The ground-state spin of Cr₁₂ as a square cupola

All 12 sites are Cr³⁺ (s = 3/2). H = Σ J Sᵢ·Sⱼ over 20 bonds (model values, cm⁻¹):
J = 10 on the path 1–2–…–8, 1–8, 1–9, 2–9, 3–10, 4–10, 5–11, 6–11, 7–12, 8–12, 9–10, 9–12, 10–11, 11–12
Without diagonalizing, which total spin from 0 to 18 has the least energy E(S)? M is the total Sᶻ.

Bounds are rounded outwards (lower ones down, upper ones up). Differences and the percentage come from the printed bounds.

Lieb–Mattis fails on the loop 1–2–9–1, with its 3 antiferromagnetic bonds. A best collinear state turns 2, 4, 6, 8, 9, 11 down and frustrates 2–9, 3–10, 6–11, 7–12, for an energy −450 + 2×90 = −270 and |M| = 0.

S(A) sums the spins on the sites A, and a ⊗ b → c gives the sizes of two spins and of their sum. In a coupled state Sᵢ acts as gᵢS(A) (projection theorem), with g = 1 at first. Joining A to B adds the energy K times the product S(A)·S(B), where K = Σ J gᵢgⱼ over the bonds between them:
  Align S(1,12) to 3: g = 1/2.
  Align S(2,10) to 3: g = 1/2.
  Align S(4,11) to 3: g = 1/2.
  S₆ with S₇, 3/2 ⊗ 3/2 → 0: product (0 − 3.75 − 3.75)/2 = −3.75, K = 10, energy −37.5.
  S(4,11) with S₅, 3 ⊗ 3/2 → 3/2: product (3.75 − 12 − 3.75)/2 = −6, K = 2×10×(1/2) = 10, energy −60; g scales by (12 − 6)/3.75 = 8/5 and −3/5.
  S(1,12) with S₈, 3 ⊗ 3/2 → 3/2: product (3.75 − 12 − 3.75)/2 = −6, K = 2×10×(1/2) = 10, energy −60; g scales by (12 − 6)/3.75 = 8/5 and −3/5.
  S(4,5,11) with S₉, 3/2 ⊗ 3/2 → 3: product (12 − 3.75 − 3.75)/2 = 2.25, K = 0, energy 0; g scales by 1/2 and 1/2.
  S(2,10) with S₃, 3 ⊗ 3/2 → 3/2: product (3.75 − 12 − 3.75)/2 = −6, K = 2×10×(1/2) = 10, energy −60; g scales by (12 − 6)/3.75 = 8/5 and −3/5.
  S(1,8,12) with S(4,5,9,11), 3/2 ⊗ 3 → 3/2: product (3.75 − 3.75 − 12)/2 = −6, K = 2×10×(1/2)×(4/5) + 10×(2/5)×(4/5) = 11.2, energy −67.2; g scales by (3.75 − 6)/3.75 = −3/5 and 8/5.
  S(1,4,5,8,9,11,12) with S(2,3,10), 3/2 ⊗ 3/2 → 0: product (0 − 3.75 − 3.75)/2 = −3.75, K = 10×(−12/25)×(4/5) + 10×(−3/5)×(16/25) + 2×10×(16/25)×(4/5) + 2×10×(4/5)×(4/5) = 15.36, energy −57.6.
So min E ≤ −37.5 − 3×60 − 67.2 − 57.6 = −342.3, with S = 0. A matrix-product state certifies E(0) ≤ −391.9. Any sector with a lower bound above that is out.

Split H − 25M into solvable pieces, whose minima add up to a lower bound. M′ is a piece's own M:
  10 S₁·S₈ − 10M′ is least at 3/2 ⊗ 3/2 → 0: 10×(−3.75) − 10×0 = −37.5; likewise S₂·S₃, S₄·S₅ and S₆·S₇
  5 S(1,2,9)² − 15M′ is least at spin 1/2: 5×0.75 − 15×(1/2) = −3.75; likewise S(3,4,10)², S(5,6,11)² and S(7,8,12)²
  10 S(9,11)·S(10,12) − 10M′ is least at 3 ⊗ 3 → 0: 10×(−12) − 10×0 = −120
The pieces' fields total 15 + 10 = 25 on every site. Subtract the squares' s(s+1) terms, 225. The sum is −4×37.5 − 4×3.75 − 120 − 225 = −510, so at M = S, E(S) ≥ −510 + 25S. That reaches −391.9 at S ≈ 4.72, and excludes S ≥ 5.

A moment bound minimizes ⟨H⟩ requiring only ⟨O†O⟩ ≥ 0 for spin polynomials O of a given degree (at degree 3, scalars and vectors on connected sites), and that S² acts as S(S+1) in the moments used. Optimality adds two facts about a sector's lowest state: ⟨[H, Sᵢ·Sⱼ×Sₖ]⟩ = 0, and ⟨[O, [H, O]]⟩ ≥ 0 for O = Σ c Sᵢ·Sⱼ. Certified bounds on E(S) (costs are for S = 0), with a dash where one wasn't run:
S | multiplets | degree 1 (12 moments, <0.1 s) ≥ | degree 2 (321, 0.4 s) ≥ | + optimality (321, 0.6 s) ≥ | + degree 3 (1626, 5 s) ≥ | trial ≤
0 | 52,844 | −525.01 | −403.73 | −401.75 | −394.50 | −391.90
1 | 149,226 | −520.51 | −399.17 | −397.08 | −390.32 | −386.43
2 | 220,286 | −511.51 | −389.73 | – | – | –
3 | 256,816 | −498.01 | −375.40 | – | – | –
4 | 258,192 | −480.01 | −356.24 | – | – | –
The spins not listed are already excluded.

Degree 1 removes none; degree 2 removes S = 2, 3 and 4; optimality removes none; degree 3 removes S = 1. E(0) is enclosed to 2.6 cm⁻¹ (0.66% of 391.9). So the ground state has S = 0, as the collinear state suggests. The lowest level of another spin lies between −390.32 + 391.9 = 1.58 and −386.43 + 394.5 = 8.07 cm⁻¹ higher.

Uncertified, symmetrized ⟨Sᵢ·Sⱼ⟩ at S = 0 in the last relaxation (trial state in brackets), for one bond of each symmetry class: −1.48 (−1.48) on 1–2, −3.03 (−3.02) on 1–8, −1.34 (−1.32) on 1–9, −2.66 (−2.66) on 9–10.